Hydrogen in a spherical cavity: Temple and Lehmann bounds

In atomic units, H = −½∇² − 1/r acts in the 3D continuum region r < 2, with ψ = 0 at r = 2. Enclose E, the second level with ℓ = 1. Levels are counted within that sector.

Bounds, including intermediate ones, are rounded outwards (lower ones down, upper ones up). Gaps and percentages come from the printed numbers.

If E < ρ ≤ E₃, the third level, then (H − E)(H − ρ) ≥ 0. That gives Temple's E ≥ ⟨H⟩ − variance/(ρ − ⟨H⟩) whenever ⟨H⟩ < ρ. Removing the wall at r = 2 lowers every level, to the Coulomb level n = 1 + 3 = 4, so E₃ ≥ −1²/(2·4²) = −0.03125. A share 0.092 of the kinetic energy holds −1/r above its level n = 2, −0.125/0.092. The other 0.908 sees the empty cavity, whose third level exceeds 14.86, so E₃ ≥ 0.908·14.86 − 0.125/0.092 ≥ 12.13. The tangent 1/r ≤ (11/32)/r² + 8/11 turns the empty cavity's Bessel order 3/2 into 5/4. That function's third positive zero exceeds 10.54, so E₃ ≥ 10.54²/8 − 8/11 ≥ 13.15. Rounding down, take ρ = 13.1.

Put r = 2x and write the radial function as r f(x). On 0 < x < 1,
  Hf = [−x f″ − 4f′ − 4f]/(8x).
The measure is x⁴ dx, and f needs f(1) = 0. The first four basis functions are
  f₁ = 1 − x,  Hf₁ = 1/2
  f₂ = x − x²,  Hf₂ = −(1/2)/x + 3/4 + ½x
  f₃ = x² − x³,  Hf₃ = −5/4 + (7/4)x + ½x²
  f₄ = x³ − x⁴,  Hf₄ = −(9/4)x + 3x² + ½x³
i, j | ⟨fᵢ, fⱼ⟩ | ⟨fᵢ, Hfⱼ⟩ | ⟨Hfᵢ, Hfⱼ⟩
1, 1 | 1/105 | 1/60 | 1/20
1, 2 | 1/168 | 1/84 | 13/240
2, 2 | 1/252 | 17/1680 | 29/420
1, 3 | 1/252 | 1/112 | 19/336
2, 3 | 1/360 | 17/2016 | 257/3360
3, 3 | 1/495 | 19/2520 | 179/2016
1, 4 | 1/360 | 1/144 | 13/224
2, 4 | 1/495 | 71/10080 | 233/2880
3, 4 | 1/660 | 7/1056 | 977/10080
4, 4 | 1/858 | 1/165 | 167/1540

The 2×2 secular equation 5ε² − 44ε + 57 = 0 has roots 1.5787 and 7.2214 (rounded up), so E ≤ 7.2214. Lehmann's vector, which maximizes the Temple bound, is near
  f = f₁ − f₂ = 1 − 2x + x²,
  Hf = (1/2)/x − 1/4 − ½x,
with ⟨H⟩ = 15/8 ≈ 1.8750 and variance 3.2344. Subtracting 3.2344/11.225 ≈ 0.2881 gives E ≥ 1.586.
The 3×3 secular equation 16ε³ − 396ε² + 2301ε − 2706 = 0 has roots 1.5765, 6.3932 and 16.781 (rounded up), so E ≤ 6.3932. Lehmann's vector is near
  f = 7f₁ − 18f₂ + 10f₃ = 7 − 25x + 28x² − 10x³,
  Hf = 9/x − 45/2 + (17/2)x + 5x²,
with ⟨H⟩ = 440/69 ≈ 6.377 and variance 2.659. Subtracting 2.659/6.723 ≈ 0.396 gives E ≥ 5.981.
The 4×4 secular equation 112ε⁴ − 6048ε³ + 92664ε² − 451660ε + 504647 = 0 has roots 1.5761, 6.2892, 14.263 and 31.872 (rounded up), so E ≤ 6.2892. Lehmann's vector is near
  f = 5f₁ − 26f₃ + 19f₄ = 5 − 5x − 26x² + 45x³ − 19x⁴,
  Hf = 35 − (353/4)x + 44x² + (19/2)x³,
with ⟨H⟩ = 27053/4245 ≈ 6.373 and variance 1.073. Subtracting 1.073/6.727 ≈ 0.160 gives E ≥ 6.213.

More polynomials close the gap, which is given relative to Δ = E₃ − E ≈ 7.24:
functions | Ritz upper | Temple with Ritz's vector | Lehmann lower | gap/Δ | seconds
2 | 7.3 | 1.3 | 1.5 | 0.80 | 0.003
3 | 6.40 | 5.97 | 6.02 | 0.052 | 0.003
4 | 6.290 | 6.031 | 6.219 | 0.0098 | 0.01
5 | 6.2698 | 6.2615 | 6.2663 | 4.8e-4 | 0.004
7 | 6.269005 | 6.268970 | 6.268986 | 2.6e-6 | 0.009
9 | 6.269002793 | 6.269002748 | 6.269002770 | 3.2e-9 | 0.02

The lower bound that each floor gives, with four functions (the last is min Hψ/ψ for a polynomial with two nodes):
floor | ρ | Lehmann
free atom | −0.03125 | no bound
shared kinetic energy | 12.13 | 6.1975
inverse-square tangent | 13.15 | 6.2206
local energy | 13.51 | 6.2281
At ρ = 13.1, raising the lower bound from 6.219 to 6.269002770 closes 70% of the 4-function gap.

Local-energy bounds on the lowest level at four values of ℓ:
ℓ | lower | upper
0 | −0.1251 | −0.1249
1 | 1.5760 | 1.5761
2 | 3.3275 | 3.3276
3 | 5.3420 | 5.3421
So E lies above the lowest levels of ℓ = 0, 1, 2 and 3.